Power iteration with two-sided bounds for hard-core bosons on a graph of six sites and 13 bonds

The bonds ⟨ij⟩ are 1–2, 1–3, 1–4, 1–5, 2–3, 2–4, 2–5, 3–4, 3–5, 3–6, 4–5, 4–6, 5–6. N bosons, at most one to a site, have H = Σ [V nᵢnⱼ − t(bᵢ†bⱼ + bⱼ†bᵢ)]. Enclose the lowest eigenvalue E₀ for
  (a) N = 4; t = 3 on 1–2, 1 on 1–3, 1–4, 1–5, 2–3, 2–4, 2–5 and 2 elsewhere; V = 6
  (b) N = 4; t = 1; V = 1
  (c) N = 4; t = 1 on 3–4, 3–5, 4–5 and 2 elsewhere; V = −4 on 1–2, 3–4, 3–5, 4–5 and −1 elsewhere
  (d) N = 4; t = 2; V = 3 on 1–2, 3–6, 4–6, 5–6 and 1 elsewhere

Bounds are rounded outwards (lower ones down, upper ones up). Percentages come from the rounded numbers as printed.

(a) No off-diagonal element is positive, so by Perron–Frobenius some ground state is nonnegative and has every symmetry. Up to the site permutations (3 4 5), (1 2) and (3 4), the amplitudes (with their weights) are ψ₁ on 111100 (3), ψ₂ on 111001 (3), ψ₃ on 101110 (2), ψ₄ on 101101 (6), ψ₅ on 001111 (1). The weight w counts the configurations that share an amplitude. H is symmetric for the squared norm Σ wψ², and ⟨H⟩ = Σ wψ(Hψ)/Σ wψ². On the amplitudes, H acts as
  (Hψ)₁ = 32ψ₁ − 4ψ₂ − 2ψ₃
  (Hψ)₂ = −4ψ₁ + 20ψ₂ − 4ψ₄
  (Hψ)₃ = −3ψ₁ + 33ψ₃ − 6ψ₄
  (Hψ)₄ = −2ψ₂ − 2ψ₃ + 23ψ₄ − ψ₅
  (Hψ)₅ = −6ψ₄ + 36ψ₅

For any positive ψ, E₀ lies between the least and the greatest ratio Hψ/ψ (Collatz–Wielandt), taken entry by entry. A well-chosen constant minus H amplifies the ground state. Apply 32 − H repeatedly, removing common factors. Each row gives valid bounds, rounded outwards, with the first entry that sets each, and the best are kept:
ψ | Hψ | least ratio | greatest ratio
(1, 1, 1, 1, 1) | (26, 12, 24, 18, 30) | 12.0000 (ψ₂) | 30.0000 (ψ₅)
(3, 10, 4, 7, 1) | (48, 160, 81, 132, −6) | −6.0000 (ψ₅) | 20.2500 (ψ₃)
(48, 160, 47, 92, 38) | (802, 2640, 855, 1664, 816) | 16.5000 (ψ₂) | 21.4737 (ψ₅)
The last ψ has ⟨H⟩ = (115488 + 1267200 + 80370 + 918528 + 31008)/(6912 + 76800 + 4418 + 50784 + 1444) ≤ 17.1889.

Hence 16.5 ≤ E₀ ≤ 17.1889, a gap of 10% of the trial energy's depth below the best unsymmetrized configuration (at 24). Numerically (uncertified) E₀ ≈ 17.0715, so the lower bound has 83% of the slack.

(b) Now
  (Hψ)₁ = 4ψ₁ − 2ψ₂ − 2ψ₃
  (Hψ)₂ = −2ψ₁ + 2ψ₂ − 4ψ₄
  (Hψ)₃ = −3ψ₁ + 5ψ₃ − 3ψ₄
  (Hψ)₄ = −2ψ₂ − ψ₃ + 2ψ₄ − ψ₅
  (Hψ)₅ = −6ψ₄ + 6ψ₅

Apply 6 − H repeatedly:
ψ | Hψ | least ratio | greatest ratio
(1, 1, 1, 1, 1) | (0, −4, −1, −2, 0) | −4.0000 (ψ₂) | 0.0000 (ψ₁)
(6, 10, 7, 8, 6) | (−10, −24, −7, −17, −12) | −2.4000 (ψ₂) | −1.0000 (ψ₃)
(46, 84, 49, 65, 48) | (−82, −184, −88, −135, −102) | −2.1905 (ψ₂) | −1.7826 (ψ₁)
(358, 688, 382, 525, 390) | (−708, −1440, −739, −1098, −810) | −2.0931 (ψ₂) | −1.9345 (ψ₃)
The last ψ has ⟨H⟩ = −8071748/3902222 ≤ −2.0685.

Hence −2.0931 ≤ E₀ ≤ −2.0685, a gap of 0.41% of the trial energy's depth below the best unsymmetrized configuration (at 4). Numerically E₀ ≈ −2.0690, so the lower bound has 98% of the slack.

(c) Now
  (Hψ)₁ = −14ψ₁ − 4ψ₂ − 4ψ₃
  (Hψ)₂ = −4ψ₁ − 9ψ₂ − 8ψ₄
  (Hψ)₃ = −6ψ₁ − 17ψ₃ − 6ψ₄
  (Hψ)₄ = −4ψ₂ − 2ψ₃ − 12ψ₄ − 2ψ₅
  (Hψ)₅ = −12ψ₄ − 15ψ₅

Apply −8 − H repeatedly:
ψ | Hψ | least ratio | greatest ratio
(1, 1, 1, 1, 1) | (−22, −21, −29, −20, −27) | −29.0000 (ψ₃) | −20.0000 (ψ₄)
(14, 13, 21, 12, 19) | (−332, −269, −513, −276, −429) | −24.4286 (ψ₃) | −20.6923 (ψ₂)
(220, 165, 345, 180, 277) | (−5120, −3805, −8265, −4064, −6315) | −23.9566 (ψ₃) | −22.5777 (ψ₄)
The last ψ has ⟨H⟩ = −17103900/736054 ≤ −23.2372.

Hence −23.9566 ≤ E₀ ≤ −23.2372, a gap of 8.7% of the trial energy's depth below the best unsymmetrized configuration (at −15). Numerically E₀ ≈ −23.2815, so the lower bound has 94% of the slack.

(d) Now
  (Hψ)₁ = 4ψ₁ − 4ψ₂ − 4ψ₃
  (Hψ)₂ = −4ψ₁ + 4ψ₂ − 8ψ₄
  (Hψ)₃ = −6ψ₁ + 4ψ₃ − 6ψ₄
  (Hψ)₄ = −4ψ₂ − 2ψ₃ + 3ψ₄ − 2ψ₅
  (Hψ)₅ = −12ψ₄ + 12ψ₅

Apply 9 − H repeatedly:
ψ | Hψ | least ratio | greatest ratio
(1, 1, 1, 1, 1) | (−4, −8, −8, −5, 0) | −8.0000 (ψ₂) | 0.0000 (ψ₅)
(13, 17, 17, 14, 9) | (−84, −96, −94, −78, −60) | −6.6667 (ψ₅) | −5.5294 (ψ₃)
(201, 249, 247, 204, 141) | (−1180, −1440, −1442, −1160, −756) | −5.8707 (ψ₁) | −5.3617 (ψ₅)
The last ψ has ⟨H⟩ = −4026004/698801 ≤ −5.7613.

Hence −5.8707 ≤ E₀ ≤ −5.7613, a gap of 0.93% of the trial energy's depth below the best unsymmetrized configuration (at 6). Numerically E₀ ≈ −5.7624, so the lower bound has 99% of the slack.